The dipole moment μ_z of triplet HNP⁻ from density matrices under an energy cap

HNP⁻ lies in the yz plane, with z pointing from N to P and H on the +y side. It has N–H = 1.03 Å, N–P = 1.66 Å and ∠HNP = 114°. Ĥ is the Coulomb Hamiltonian of 10 electrons (14 more are frozen) in 8 orbitals: 7a′² 8a′² 9a′² 2a″² 10a′¹ 3a″¹ of Hartree–Fock (ROHF) in aug-cc-pVDZ, and the 2 virtual combinations closest to the STO-3G space. Its rounded integrals define a finite-basis problem, not the continuum one. Energies are in mEh, with totals counted from E(ROHF) = −395.726 Eh. The spin-averaged Fock levels are 7a′ −483 (52% on P), 8a′ −296 (47% on N), 9a′ −193 (64% on N), 2a″ −180 (69% on N), 10a′ 99 (90% on P), 3a″ 131, 11a′ 715 (56% on P) and 12a′ 865 (48% on H). Percentages are uncertified weights of orbitals on atoms and, below, of vectors in excitations i → a of the ROHF determinant (only the largest are listed).

ψ is the lowest of 768 ³A″ states (in Cs), and A is the dipole moment μ_z, Σqz over all charges q, about the centre of nuclear charge (in D). Operators are projected on these states. Enclose ⟨A⟩ in ψ by semidefinite programs over the 616 elements of the spin-averaged one- and two-electron density matrices, given the electron number N, the spin S and an upper bound U on the energy. Only the mean of S² is imposed, which is weaker than working in the state of largest S_z. Bounds are rounded outwards. Widths are taken from the printed bounds; other table entries, intermediate steps and diagnostics use unrounded values.

The one-electron matrix of A has the rounded eigenvalues −5.81, −3.87, −3.61, 0.05, 4.79, 4.83, 5.88, 7.14, and the frozen electrons add −10.30. Filling the unrounded ones from either end with 6 up spins and 4 down spins gives A₋ = −27.2 ≤ A ≤ A₊ = 31.5. Shell by shell, ROHF gives −10.295 (frozen electrons) + 2×1.377 (7a′) + 2×1.233 (8a′) + 2×2.163 (9a′) + 2×2.950 (2a″) − 2.975 (10a′) − 2.028 (3a″) ≈ 0.15. Every state has ⟨O†O⟩ ≥ 0 for O ~ aa (D), a†a† (Q) and a†a (G), and ⟨O†O + OO†⟩ ≥ 0 for aaa (T1). For O ~ a†a that keep its spin and spatial symmetry, the eigenstate ψ also obeys 16 Brillouin equations ⟨[Ĥ, O]⟩ = 0 (B) and, being the lowest, stability, ⟨[O†, [Ĥ, O]]⟩ ≥ 0 (St). So ⟨A⟩ lies between the extremes of A over all density matrices that pass these tests and have ⟨Ĥ⟩ ≤ U; no gap is needed. With U = −40.81, from full CI, verified dual solutions give these intervals, whose widths are in units of 0.518, the distance from ROHF's 0.148 to the uncertified true −0.370:
conditions | largest block | seconds | energy ≥ | ⟨A⟩ | width
D and occupations ≤ 2 | 24 | 0.42 | −4569 | [−27.2, 27.1] | 100
DQ | 24 | 0.49 | −445 | [−9.8, 9.2] | 37
DQG | 40 | 1.1 | −53 | [−2.5, 1.5] | 7.7
DQG + B | 40 | 1.1 | −53 | [−1.4, 0.3] | 3.3
DQG + T1 | 94 | 2.6 | −47.3 | [−1.9, 1.1] | 5.8
DQG + T1 + B | 94 | 2.3 | −47.3 | [−1.0, 0.1] | 2.1

B removes 57% of the DQG width. It cannot raise the energy bound, since the relaxed set is closed under orbital rotations. T1 takes the distance from that bound to U from 12.19 to 6.49, for which a square-root law predicts a width of 4×√(6.49/12.19) ≈ 2.9; it is 3. Keeping occupations between 0 and 2, DQG + B gives [−1.5, 0.4] without D, [−3.5, 1.3] without Q and [−7.7, 6.6] without G.

On states of this N and S, with the squares O†O sorted by O's spin, the DQG certificates read, with rounded multipliers, A + 2.5 ⪰ 0.0879(U − Ĥ) + squares, whose mean in ψ includes 70% from singlet G, 13% from triplet G and 11% from singlet Q; and 1.5 − A ⪰ 0.0747(U − Ĥ) + squares, whose mean in ψ includes 66% from singlet G, 15% from triplet G and 12% from singlet Q. DQG's extreme one-electron density matrices (uncertified) differ most in:
element | of A | at the minimum | in ψ | at the maximum
2a″–3a″ | 3.54 | −0.193 | −0.045 | 0.090
9a′–10a′ | 1.55 | −0.114 | −0.047 | 0.007
8a′–10a′ | 1.69 | −0.072 | −0.020 | 0.013
8a′–11a′ | 1.88 | 0.005 | 0.029 | 0.071
The minimum has |⟨[Ĥ, O]⟩| = 110 for the rotation of 9a′ into 11a′, and a violated doublet T1 condition, led by a(7a′) a(9a′) a(11a′). The maximum has |⟨[Ĥ, O]⟩| = 140 for the rotation of 9a′ into 11a′, and a violated doublet T1 condition, led by a(7a′) a(9a′) a(11a′).

Looser caps give these intervals, beside the extremes over genuine states under the same cap:
cap U | all ³A″ states (uncertified) | DQG | DQG + B | DQG + B + St
none | – | [−27.2, 31.5] | [−25.4, 30.0] | [−13.0, 13.5]
0 (ROHF) | [−4.3, 3.0] | [−4.9, 3.4] | [−2.9, 1.2] | [−2.9, 1.2]
−39.3 (CISD) | [−1.1, 0.3] | [−2.7, 1.6] | [−1.5, 0.4] | [−1.5, 0.4]
−40.81 (full CI) | [−0.414, −0.325] | [−2.5, 1.5] | [−1.4, 0.3] | [−1.4, 0.3]

Under the ROHF cap, DQG + B gives a narrower interval than perfect knowledge of which density matrices belong to states would. With no cap, B and St leave 45% of DQG's interval, and B alone 94%. The sign of ⟨A⟩ is left open.